A Delsarte–Yudin test of a regular simplex with 24 vertices with all antipodes as a ground state of 1/r on S²²

N = 48 classical particles lie on the unit sphere in ℝ²³, and r is the chord between two. The energy E sums 1/r over all 1128 pairs, and E₀ is its minimum. The candidate is the vectors in ℝ²⁴ with 1 entry 23 and 23 entries −1, normalized, in the hyperplane of zero sum, together with their negatives.

Bounds are rounded outwards (lower ones down, upper ones up). Unlike other decimals, differences from a bound (also as percentages) use its printed value.

Each has squared length 552. Moving j of the positive entries, in C(1, j) C(23, j) ways, lowers the dot product by 576j, so the inner product of the unit vectors is 1 − (24/23)j. The negatives repeat each count with the opposite sign.

With t = x·y = 1 − r²/2, a pair has f(t) = 1/(2 − 2t)^(1/2). The zonal polynomials of S²² are P₁ = t, P₂ = (23t² − 1)/22, P₃ = (25t³ − 3t)/22, P₄ = (225t⁴ − 50t² + 1)/176, … Decimals are calculated from unrounded values, and then rounded.
t | partners n | f | P₂ | P₃ | P₄
−1 | 1 | 0.5 | 1 | −1 | 1
−1/23 | 23 | 0.69221866 | −1/23 | 71/12167 | 1441/279841
1/23 | 23 | 0.72299881 | −1/23 | −71/12167 | 1441/279841
So E/N = ½ Σ n f = 16.525001. The candidate's structure factors S_k = 1 + Σ n P_k are S₁ = 0, S₂ = 0, S₃ = 0, S₄ = 27216/12167, so it's a 3-design. Any configuration's S_k are sums of squares, and for h = Σ c_k P_k,
2E/N = 48c₀ − h(1) + Σ n (f − h) + Σ_(k≥1) c_k S_k.
A bound needs h ≤ f and c₁, c₂, … ≥ 0.

Interpolating f at its own −1, −1/23, −1/23, 1/23, 1/23 gives Newton coefficients 0.5, 0.20095587, 0.13667461, 0.11460425, 0.10256669, and h = 0.7191855 + 0.38014841 P₁ + 0.27576768 P₂ + 0.19503472 P₃ + 0.080229946 P₄. It proves E₀/N ≥ 16.43526, and misses the candidate by (c₄S₄)/2 ≈ 0.0897.

In an ideal 3-design, the 47 partners would have Σt = −1, Σt² = 25/23, Σt³ = −1. Gauss quadrature puts them at the roots of 276t² + 253t − 1, that is at −0.9206, 0.0039, with weights 1.28, 45.72. Let h touch f nearby. The divided differences of f at −6/7, −6/7, 0, 0 are
order 0: 0.51887452, 0.51887452, 0.70710678, 0.70710678
order 1: 0.13969699, 0.2196043, 0.35355339
order 2: 0.093225202, 0.15627394
order 3: 0.073556856
Newton's products expand as
t + 6/7 = 6/7 + P₁
(t + 6/7)² = 877/1127 + (12/7) P₁ + (22/23) P₂
(t + 6/7)²t = 12/161 + (1047/1225) P₁ + (264/161) P₂ + (22/25) P₃
So h = 0.71664255 + 0.36238021 P₁ + 0.2097869 P₂ + 0.064730033 P₃. The slack f − h = (t + 6/7)²t² f⁽⁴⁾(ξ)/24 is nonnegative, like every derivative of f. Hence E₀/N ≥ (48c₀ − h(1))/2 ≈ (48 × 0.71664255 − 1.3535397)/2, and
16.52265 ≤ E₀/N ≤ 16.52501.

These bounds differ by 0.00236, which is 0.60% of the 0.391 saved over random positions. Of the slack, 14.5% comes from t = −1, 36.8% from t = −1/23 and 48.7% from t = 1/23. The best of 100 numerical descents has the candidate's energy, to 0.01% of the gap, so its optimality is left open here.

Lower degrees give 16.443 (degree 1, contacts at −0.021) and 16.5198 (degree 2, contacts at −1, 0.002).